A moment bootstrap for the ionic Hubbard model on the chain at n = 1/3

Spin-½ electrons move on an infinite one-dimensional lattice with sites A and B in each cell. Each cell's bonds, with the far end's cell offset in brackets, are A–B, B–A(1). Each site has two bonds.

  H = −Σ_bonds t T_ij + Σ_sites [U d_i + ε n_i],

with T_ij = Σ_σ (c†_iσ c_jσ + h.c.), n_i = n_i↑ + n_i↓ and d_i = n_i↑ n_i↓. Here t = 1 and U = 4; ε = −3 on A; ε = 3 on B. There are n = 1/3 electrons per site, or 2/3 per cell, and e is the ground-state energy per site. Which families of operators raise the lower bound on e most?

Bounds on e are rounded outwards (lower ones down, upper ones up). Gaps and percentages come from the rounded bounds.

For any operators O_a, the matrix ⟨O_a† O_b⟩ is positive semidefinite. The expectation values (moments) of a ground state averaged over the symmetries of H obey this. So the least energy of all symmetric moments that do, and that have the given density, is a lower bound, which a sum of squares certifies. Sites are named by position, so B1 is site B of cell 1. The equations of motion
  [c↑(A1), H] = −[c↑(B0) + c↑(B1)] − 3 c↑(A1) + 4 n↓(A1) c↑(A1),
  [c↑(B0), H] = −[c↑(A0) + c↑(A1)] + 3 c↑(B0) + 4 n↓(B0) c↑(B0)
suggest which O to try.

Positive density matrices on single bonds, kept throughout, give e ≥ −1.20186. At that optimum the amplitudes g = ⟨c†_i↑ c_j↑⟩ around site A have Σg² = 2 × 0.092² ≈ 0.017, within Pauli's limit ⟨n↑⟩(1 − ⟨n↑⟩) = 0.305 × 0.695 ≈ 0.212. Operators are taken from windows: those of radius 0 to 4, counted in bonds, around the sites A0 B0 hold 2, 4, 6, 8 and 10 sites. Taking as O every c_i and c†_i in the largest window gives −1.18945. That optimum has Σg² = 2 × 0.087² ≈ 0.015. The site is empty, spin up, spin down or doubly occupied with probabilities 0.386, 0.307, 0.307 and 0, for which Cauchy–Schwarz allows 0.307(√0.386 + √0)² ≈ 0.119. Adding b_iσ = (2n_i,−σ − 1)c_iσ gives −1.17474. With windows of radius 0, 1, 2, 3 and 4 this bound is −1.20186, −1.20186, −1.17878, −1.17724 and −1.17474.

Upper bounds come from trial states. Uncorrelated sites, filled at random so as to minimize just the on-site terms, have energy −1. A Hartree–Fock state (local spins up to 0.31, a net spin of 0.17 per site) gives e ≤ −1.14540. Matrix-product states of bond dimension 16, 40 and 100 give e ≤ −1.15054, −1.15090 and −1.15095. A gap is the distance from a lower bound to −1.15095, relative to the energy −1 + 1.15095 = 0.15095 gained over the uncorrelated sites.

Each round now tries every remaining family and keeps the best. One-site operators fill the window of radius 3, and the others that of radius 2, which has 5 bonds. Here a pair i, j is a bond; l is two bonds from i; ñ_i = n_i − 1; S is the spin. Adjoints and all spin components are included. The 3-site ρ is the density matrix of the sites A0 B0 A1 and B0 A1 B1. A ground state also has ⟨[H, O]⟩ = 0, which is tried for number-conserving O of low degree whose equation needs no new moments. Each entry is the rise of the rounded lower bound, in percent of the distance 0.02379 from −1.17474 to the upper bound, and 0 stands for anything under 0.05.
family | new moments at first | round 1 | round 2 | round 3 | round 4 | round 5 | round 6
{n_i, n_i², S_i, c†_i c_j} | 91 | 0 | 0 | 0.2 | 0.8 | 0.7 | kept
{c_i c_i, c_i c_j} | 31 | 0 | 0 | 0 | 0 | 0 | 0
ñ_i c_j | 70 | 7.4 | 5.0 | 0.8 | 0.4 | 0.5 | 0.4
S_i c_j | 84 | 16.7 | 11.4 | kept | kept | kept | kept
c†_i c_j c_j | 70 | 0.3 | 0.9 | 1.1 | 0.8 | 0.4 | 0.3
S_i S_j | 16 | 0 | 0 | 0 | 0 | 0 | 0.1
{c†_i b_j, b†_i b_j} | 142 | 6.3 | 0 | 0 | 0 | 0 | 2.1
S_i b_j | 84 | 16.1 | 10.0 | 0.7 | 1.0 | kept | kept
c†_i c_l | 20 | 0 | 0 | 0 | 0 | 0 | 1.8
S_i c_l | 72 | 43.6 | kept | kept | kept | kept | kept
3-site ρ | 94 | 42.9 | 4.6 | 1.3 | kept | kept | kept
⟨[H, O]⟩ = 0 | 0 | 0.3 | 0.2 | 0 | 0.3 | 0.1 | 0.1
Once {n_i, n_i², S_i, c†_i c_j} is in, the gain from {c†_i b_j, b†_i b_j} grows from 0% to 2.1%. Once {n_i, n_i², S_i, c†_i c_j} is in, the gain from c†_i c_l grows from 0% to 1.8%. Most of what 3-site ρ offered in round 1 is also supplied by S_i c_l. Most of what S_i b_j offered in round 2 is also supplied by S_i c_j.

In the ladder each row adds to those above it. The last columns are some uncertified means at one optimum. Sums and limits use their unrounded values.
added | moments | largest matrix | seconds for this solve alone | lower bound | gap | d_i on A | n_i on A | n_i on B | T_ij | S_i·S_j | Σg² | its Cauchy–Schwarz limit
bonds only | 14 | 4 | <0.1 | −1.20186 | 34% | 0.000 | 0.611 | 0.056 | 0.370 | 0.000 | 0.017 | 0.119
c_i | 26 | 10 | <0.1 | −1.18945 | 26% | 0.000 | 0.614 | 0.053 | 0.349 | −0.0005 | 0.015 | 0.119
b_i | 54 | 20 | <0.1 | −1.17474 | 16% | 0.0002 | 0.615 | 0.051 | 0.329 | −0.005 | 0.014 | 0.124
S_i c_l | 126 | 28 | <0.1 | −1.16436 | 8.9% | 0.001 | 0.617 | 0.050 | 0.315 | −0.007 | 0.012 | 0.130
S_i c_j | 243 | 38 | 0.2 | −1.16165 | 7.1% | 0.001 | 0.619 | 0.048 | 0.307 | −0.002 | 0.012 | 0.131
3-site ρ | 315 | 38 | 0.2 | −1.16135 | 6.9% | 0.001 | 0.619 | 0.047 | 0.306 | −0.003 | 0.012 | 0.132
S_i b_j | 465 | 48 | 0.5 | −1.16112 | 6.7% | 0.001 | 0.619 | 0.047 | 0.306 | −0.003 | 0.012 | 0.132
{n_i, n_i², S_i, c†_i c_j} | 531 | 48 | 0.5 | −1.16096 | 6.6% | 0.001 | 0.619 | 0.047 | 0.306 | −0.003 | 0.012 | 0.132
{c†_i b_j, b†_i b_j} | 789 | 57 | 1 | −1.16045 | 6.3% | 0.002 | 0.619 | 0.047 | 0.306 | −0.004 | 0.012 | 0.134
all the others at once | 1252 | 70 | 2 | −1.15840 | 4.9% | 0.002 | 0.619 | 0.047 | 0.305 | −0.005 | 0.012 | 0.136

From the bound −1.16045 after round 6, leaving out c_i costs 0.00310; b_i costs 0.00225; S_i c_l costs 0.00097; {n_i, n_i², S_i, c†_i c_j} costs 0.00067; {c†_i b_j, b†_i b_j} costs 0.00051; 3-site ρ costs 0.00031; S_i c_j costs 0.00013; S_i b_j costs 0.00006.

The gap 0.00745 of the best bound splits among the terms of H by the difference of their uncertified means:
term | coefficient per site | mean in the bound | in the best trial state | part of the gap
d_i on A | 2 | 0.00214 | 0.00202 | −0.0002
n_i on A | −1.5 | 0.61934 | 0.62156 | −0.0033
d_i on B | 2 | 0.00020 | 0.00020 | 0.0000
n_i on B | 1.5 | 0.04733 | 0.04511 | −0.0033
T_ij | −1 | 0.30506 | 0.29073 | 0.0143

Result: −1.15840 ≤ e ≤ −1.15095, a gap of 4.9%. The best mean-field energy found, −1.14540, is too high by 0.00555 to 0.01300.